Necessary and sufficient conditions for the tail 1/r⁴ with interior 3 − 2r² to bind

In the continuum in three dimensions, H = −∇² − g v(r) (ħ = 1, mass ½), with v(r) = 3 − 2r² for r < 1 and v(r) = 1/r⁴ beyond. For angular momenta ℓ = 0, 1, 2, 3, 5, 7 and 8, bound the coupling at which the first bound state appears.

Bounds and their coefficients are rounded outwards (lower bounds down, sufficient couplings up). The table of lower bounds and the errors come from the printed numbers.

With t = ln r and λ = ℓ + ½, a sector binds exactly when some w(t), which stands for √r times the radial function, has ∫(w′² + λ²w²) dt < g∫q w² dt, where q = r²v. Hölder's inequality and the sharp Sobolev inequality on the line then require g^p I(p) ≥ C(2λ)^(2p−1), with I(p) = ∫q^p dt and C = p^p Γ(p)²/((p − 1)^(p−1) Γ(2p)) (Glaser–Martin–Grosse–Thirring). p = 1 is Bargmann's condition.

I(1) = ∫₀¹ [3r − 2r³] dr + ∫₁^∞ dr/r³ = 3/2 − 1/2 + 1/2 = 3/2 = 1.5, so g ≥ 4λ/3
I(5/4) ≈ 1.29760, so g ≥ 2.0933λ^(6/5)
I(3/2) ≈ 1.16371, so g ≥ 2.3082λ^(4/3)
I(2) = ∫₀¹ [9r³ − 12r⁵ + 4r⁷] dr + ∫₁^∞ dr/r⁵ = 9/4 − 2 + 1/2 + 1/4 = 1, so g ≥ 2.3094λ^(3/2)
I(3) = ∫₀¹ [27r⁵ − 54r⁷ + 36r⁹ − 8r¹¹] dr + ∫₁^∞ dr/r⁷ = 9/2 − 27/4 + 18/5 − 2/3 + 1/6 = 17/20 = 0.85, so g ≥ 2.0384λ^(5/3)
I(4) = ∫₀¹ [81r⁷ − 216r⁹ + 216r¹¹ − 96r¹³ + 16r¹⁵] dr + ∫₁^∞ dr/r⁹ = 81/8 − 108/5 + 18 − 48/7 + 1 + 1/8 = 111/140 ≈ 0.792857, so g ≥ 1.8184λ^(7/4)
I(6) = ∫₀¹ [729r¹¹ − 2916r¹³ + 4860r¹⁵ − 4320r¹⁷ + 2160r¹⁹ − 576r²¹ + 64r²³] dr + ∫₁^∞ dr/r¹³ = 243/4 − 1458/7 + 1215/4 − 240 + 108 − 288/11 + 8/3 + 1/12 = 241/308 ≈ 0.782468, so g ≥ 1.5542λ^(11/6)
p → ∞ is Hardy's bound. q peaks at r ≈ 0.866, where dq/dr = 6r − 8r³ vanishes, and q ≤ 1.125 gives g ≥ 8λ²/9.

The resulting lower bounds on g are:
ℓ | p = 1 | 5/4 | 3/2 | 2 | 3 | 4 | 6 | ∞
0 | 0.666 | 0.911 | 0.916 | 0.816 | 0.642 | 0.540 | 0.436 | 0.222
1 | 2.00 | 3.40 | 3.96 | 4.242 | 4.00 | 3.69 | 3.26 | 2.00
2 | 3.33 | 6.28 | 7.83 | 9.12 | 9.386 | 9.03 | 8.33 | 5.55
3 | 4.66 | 9.41 | 12.2 | 15.1 | 16.446 | 16.28 | 15.4 | 10.8
5 | 7.33 | 16.1 | 22.4 | 29.7 | 34.9 | 35.91 | 35.38 | 26.8
7 | 10.0 | 23.4 | 33.8 | 47.4 | 58.5 | 61.80 | 62.48 | 50.0
8 | 11.3 | 27.2 | 40.0 | 57.2 | 72.1 | 76.9 | 78.60 | 64.2

As v never rises, the s wave also needs √g ∫√v dr ≥ π/2 (Calogero–Cohn), and ∫√v dr ≈ 2.51327 gives g ≥ 0.390. Martin's s-wave condition is g² ∫v dr ∫r²v dr ≥ 1. Here ∫v dr = 3 − 2/3 + 1/3 = 8/3 ≈ 2.66667 and ∫r²v dr = 1 − 2/5 + 1 = 8/5 = 1.6, so g ≥ 0.484.

Any trial w gives a sufficient coupling, the left side's integral over the right's. Calogero's has a kink at r = R, and the Sobolev optimizers are smooth.
ℓ = 0: √min(r/R, R/r) with R = 0.81 gives 1/0.96259, or 1.039. √sech(ln(r/0.79)) gives (3π/8)/1.26390, or 0.9322.
ℓ = 1: min(r/R, R/r)^(3/2) with R = 0.82 gives 3/0.54914, or 5.47. sech(3 ln(r/0.8)/2) gives 4/0.939422, or 4.2580.
ℓ = 2: min(r/R, R/r)^(5/2) with R = 0.83 gives 5/0.37969, or 13.17. sech²(5 ln(r/0.8)/4) gives 8/0.841482, or 9.508.
ℓ = 3: min(r/R, R/r)^(7/2) with R = 0.84 gives 7/0.28858, or 24.3. sech²(7 ln(r/0.81)/4) gives (56/5)/0.677810, or 16.524.
ℓ = 5: min(r/R, R/r)^(11/2) with R = 0.85 gives 11/0.19372, or 56.8. sech³(11 ln(r/0.82)/6) gives (704/35)/0.557890, or 36.055.
ℓ = 7: min(r/R, R/r)^(15/2) with R = 0.85 gives 15/0.14523, or 103.3. sech⁵(3 ln(r/0.82)/2) gives (2560/77)/0.528934, or 62.86.
ℓ = 8: min(r/R, R/r)^(17/2) with R = 0.85 gives 17/0.12896, or 131.9. sech⁵(17 ln(r/0.83)/10) gives (8704/231)/0.478141, or 78.805.

A validated node count gives the true thresholds, and relative errors are measured from the middle of its interval. The table has them for the better upper bound and for the best finite p above. Its last columns share out the latter's loss, unless that is negligible, between the two inequalities, in the true state (uncertified).
ℓ | between | upper bound's error | p | its error | Hölder's share | Sobolev's
0 | 0.92676 and 0.92677 | 0.59% | 3/2 | 1.2% | 69% | 31%
1 | 4.25572 and 4.25573 | 0.053% | 2 | 0.32% | 86% | 14%
2 | 9.4640 and 9.4641 | 0.46% | 3 | 0.82% | 67% | 33%
3 | 16.5074 and 16.5075 | 0.10% | 3 | 0.37% | 79% | 21%
5 | 36.0235 and 36.0236 | 0.087% | 4 | 0.32% | 77% | 23%
7 | 62.719 and 62.720 | 0.22% | 6 | 0.38% | 67% | 33%
8 | 78.7489 and 78.7490 | 0.071% | 6 | 0.19% | 75% | 25%